The one-dimensional soft-Coulomb model of [H–Li–H]⁺

Four electrons on a continuous line repel by w(r) = 1/√(r² + 1), in atomic units. Fixed nuclei of charges 1, 3 and 1 at x = −2.25, 0.25 and 2.25 attract each with v(x) = −1/√((x + 2.25)² + 1) − 3/√((x − 0.25)² + 1) − 1/√((x − 2.25)² + 1). E is the lowest singlet, and E′ the second singlet. Nuclear repulsion is not included.

Bounds, including those on v and orbital energies, are rounded outwards (lower ones down, upper ones up). Gaps come from the printed numbers.

Cutting the line at ±14 with Neumann conditions can only lower E, and v ≥ −0.364 outside. With one, two, three or four electrons out there, their repulsion dropped and the rest bounded as below, the energy is at least −7.020 − 0.364 = −7.384, −5.666 − 2 × 0.364 = −6.394, −3.210 − 3 × 0.364 = −4.302 or −4 × 0.364 = −1.456. So a lower bound for |x| < 14 holds on the whole line, up to −7.384.

At the nuclei, v(−2.25) = −1 − 3/√7.25 − 1/√21.25 = −2.331, v(0.25) = −1/√7.25 − 3 − 1/√5 = −3.819 and v(2.25) = −1/√21.25 − 3/√5 − 1 = −2.559. Inside the cuts, orbitals 1 to 5 have energies of at least −3.210, −2.371, −1.908, −1.447, −1.077. Dropping w gives E ≥ −2 × 3.210 − 2 × 2.371 = −11.162.

A preliminary trial state gives E ≤ −7.89. Bazley's inequality w ≥ P[P(w + c)⁻¹P]⁻¹P − c holds for any projection P and shift c > 0. If P keeps the orbital products with energy under the cutoff −7.89 + 6c, all others stay at or above −7.89, and a finite matrix gives the bound. Projected singly, the pairs in the orbitals (1,1,2,2), even or odd under exchange, would trade means for harmonic means:
pair | number | ⟨w⟩ | 1/⟨1/(w + 0.1)⟩ − 0.1
(1,1) even | 1 | 0.777 | 0.726
(1,2) odd | 3 | 0.601 − 0.094 ≈ 0.507 | 0.464
(1,2) even | 1 | 0.601 + 0.094 ≈ 0.695 | 0.626
(2,2) even | 1 | 0.574 | 0.468
First order is about −11.162 + 0.777 + 3 × 0.507 + 0.695 + 0.574 ≈ −7.595. The cutoff −7.29 keeps 160 singlets and gives −7.905. The best trial state's main configurations in the first eight orbitals have these uncertified weights.
orbitals | energy | in that matrix's lowest state | in the best trial state
(1,1,2,2) | −2 × 3.210 − 2 × 2.371 = −11.162 | 0.6629 | 0.6590
(1,1,2,4) | −2 × 3.210 − 2.371 − 1.447 = −10.238 | 0.2073 | 0.2086
(1,1,3,3) | −2 × 3.210 − 2 × 1.908 = −10.236 | 0.0563 | 0.0560
(1,2,2,3) | −3.210 − 2 × 2.371 − 1.908 = −9.860 | 0.0328 | 0.0345
(1,1,2,3) | −2 × 3.210 − 2.371 − 1.908 = −10.699 | 0.0213 | 0.0213
(1,1,4,4) | −2 × 3.210 − 2 × 1.447 = −9.314 | 0.0070 | 0.0071
(1,1,3,5) | −2 × 3.210 − 1.908 − 1.077 = −9.405 | 0.0046 | 0.0046
all others | – | 0.0078 | 0.0089

Rayleigh–Ritz with walls at ±14 gives upper bounds, and gaps are relative to w's effect, 3.27.
c | cutoff | Neumann states | lower | upper | gap | time
0.1 | −7.29 | 160 | −7.905 | −7.892 | 0.40% | 0.14 s
0.3 | −6.09 | 500 | −7.8976 | −7.8932 | 0.13% | 0.28 s
0.5 | −4.89 | 1328 | −7.8955 | −7.8935 | 0.061% | 1.4 s
So −7.8955 ≤ E ≤ −7.8935. Removing electrons in turn (the least spin is lowest, by Lieb–Mattis) leaves [H–Li–H]²⁺ in [−7.0195, −7.0179], costing 0.8740 to 0.8776, then [H–Li–H]³⁺ in [−5.66591, −5.66589], costing 1.35199 to 1.35361, then [H–Li–H]⁴⁺ in [−3.20986, −3.20985], costing 2.45603 to 2.45606.

The same method encloses the other state.
state | bound without w (inside the cuts) | main orbitals and weight | lower | upper | minus E
second singlet | −10.699 | (1,1,2,3), 60% | −7.5215 | −7.5170 | [0.3720, 0.3785]

Moving the three nuclei gives:
spacings | nuclear repulsion | that plus E | E′ − E
1.5, 1 | 3w(1) + 3w(1.5) + w(2.5) = 4.1568 | [−4.7297, −4.7236] | [0.4846, 0.4964]
2, 1.5 | 3w(1.5) + 3w(2) + w(3.5) = 3.2805 | [−5.0981, −5.0930] | [0.4335, 0.4435]
2.5, 2 | 3w(2) + 3w(2.5) + w(4.5) = 2.67274 | [−5.2228, −5.2207] | [0.3720, 0.3785]
3, 2.5 | 3w(2.5) + 3w(3) + w(5.5) = 2.2417 | [−5.2548, −5.2507] | [0.3279, 0.3392]
4, 3.5 | 3w(3.5) + 3w(4) + w(7.5) = 1.6839 | [−5.2673, −5.2605] | [0.3082, 0.3246]
The total falls at each step outwards.